Lowest level of a dodecomino with repulsive and attractive walls

· A B ·
C D E F
G H I ·
J K L ·

In the union of these 12 unit squares, a particle has the energy ∫|∇ψ|² + ∮αψ², so that ∂ψ/∂n + αψ = 0 on the boundary. Here α = −1.5 along the bottom of JKL and the right of IL; and α = 5 on every other wall. Bound the lowest eigenvalue λ, in the continuum, and decide its sign. Where is the coarse lower bound's slack?

Bounds are rounded outwards (lower ones down, upper ones up). Gaps come from the printed numbers.

A constant ψ gives λ ≤ (5×11 − 1.5×5)/12 = 95/24. Along a straight run of squares, the energy per unit probability is at least the lowest level of an interval with the same length and end coefficients.

direction | runs | length | α at the ends | level ≥
along x | AB | 2 | 5, 5 | 1.7261
along x | CDEF | 4 | 5, 5 | 0.5104
along x | GHI, JKL | 3 | −1.5, 5 | −2.2495
along y | ADHK, BEIL | 4 | −1.5, 5 | −2.2500
along y | CGJ | 3 | −1.5, 5 | −2.2495
along y | F | 1 | 5, 5 | 5.2187

No square's two runs are cheaper than H's, so slicing gives λ ≥ −4.4995.

From above, try a piecewise bilinear ψ with these corner values:

 ·  0  0  0  ·
 0  0  0  0  0
 0  0  0  0  0
 0  0  1  4  ·
 0  1  4 19  ·

Summed over A to L, ∫|∇ψ|² = (0 + 0 + 0 + 0 + 0 + 0 + 0 + 4 + 60 + 4 + 52 + 1116)/6 = 206 and ∫ψ² = (0 + 0 + 0 + 0 + 0 + 0 + 0 + 4 + 84 + 4 + 106 + 2286)/36 = 69. The integral of ψ² is 944/3 where α = −1.5 and 0 where α = 5. So λ ≤ −266/69 ≤ −3.855.

Hersch's method gives each shared edge its own number p, and adds p∫ψ² over that edge to the energy on one side and −p∫ψ² on the other, which changes nothing in total. Each square then separates into intervals with these Robin coefficients at their ends (α at walls), and λ is at least the lowest square's level. The table gives each interval's two coefficients and its ground state, with rounded constants and coordinates measured within the square, and adds up the exact levels, each rounded down.

square | x ends: ground state | y ends: ground state | level ≥
A | (5, −0.02): sin(1.30x + 0.25) | (−2.49, 5): sinh(2.48(1−y) + 0.54) | 1.6923 − 6.1416 = −4.4493
B | (0.02, 5): sin(1.33(1−x) + 0.26) | (−2.51, 5): sinh(2.50(1−y) + 0.55) | 1.7597 − 6.2436 = −4.4839
C | (5, −1.59): sinh(1.51x + 0.31) | (−1.57, 5): sinh(1.49(1−y) + 0.31) | −2.2761 − 2.2054 = −4.4815
D | (1.59, −1.72): cosh(1.72x + 1.6) | (−1.3, 2.49): sinh(1.23(1−y) + 0.54) | −2.9737 − 1.5031 = −4.4768
E | (1.72, 3.11): sin(1.81(1−x) + 0.53) | (−2.78, 2.51): cosh(2.78(1−y) + 1.5) | 3.2609 − 7.7345 = −4.4736
F | (−3.11, 5): sinh(3.11(1−x) + 0.73) | (5, 5): sin(2.28y + 0.43) | −9.6541 + 5.2187 = −4.4354
G | (5, −1.59): sinh(1.51x + 0.31) | (−1.49, 1.57): sinh(1.49(1−y) + 1.8) | −2.2761 − 2.2077 = −4.4838
H | (1.59, −1.45): sinh(1.44x + 1.5) | (−1.54, 1.3): cosh(1.55(1−y) + 1.2) | −2.0797 − 2.4096 = −4.4893
I | (1.45, −1.5): cosh(1.50x + 2.0) | (−1.54, 2.78): sinh(1.49(1−y) + 0.60) | −2.2580 − 2.2321 = −4.4901
J | (5, −1.58): sinh(1.50x + 0.31) | (−1.5, 1.49): cosh(1.50(1−y) + 2.8) | −2.2407 − 2.2516 = −4.4923
K | (1.58, −1.5): sinh(1.50x + 1.8) | (−1.5, 1.54): sinh(1.50(1−y) + 2.1) | −2.2377 − 2.2438 = −4.4815
L | (1.5, −1.5): exp(1.5x) | (−1.5, 1.54): sinh(1.50(1−y) + 2.1) | −2.2500 − 2.2438 = −4.4938

Hence λ ≥ −4.4938, set by L. Subdividing tightens this. Each row below uses the optimal p on its grid for the lower bound, and Rayleigh–Ritz with piecewise biquadratic functions for the upper one. The best trial state's kinetic energy is 4.55. Graded parts grow as 1:3:5:… from both ends.

parts per side | numbers p | functions | lower | upper | gap/kinetic energy | time
1 | 16 | 65 | −4.4931 | −4.4624 | 0.67% | 6 ms
2 equal | 80 | 225 | −4.4920 | −4.4874 | 0.10% | 20 ms
4 graded | 352 | 833 | −4.4908 | −4.4896 | 0.026% | 30 ms
8 graded | 1472 | 3201 | −4.49034 | −4.49011 | 0.0051% | 0.1 s
16 graded | 6016 | 12545 | −4.490214 | −4.490162 | 0.0011% | 0.5 s

The attraction pulls λ below zero, which the bilinear trial state is the first to prove.

With undivided squares, the best p makes all 12 levels equal, and their Lagrange multipliers act as probabilities. On the best trial state the 12 inequalities have a total slack of −4.490162 − (−4.4931) ≈ 0.0029. The shares, uncertified, are:

square | multiplier | trial probability | slack
L | 90.8% | 91.0% | 0.6%
K | 4.5% | 4.5% | <0.1%
I | 4.2% | 4.0% | 44.8%
H | 0.2% | 0.2% | 1.1%
E | 0.1% | 0.1% | 25.8%
D | <0.1% | <0.1% | 1.1%
F | <0.1% | <0.1% | 26.5%
the other five together | 0.2% | 0.2% | 0.1%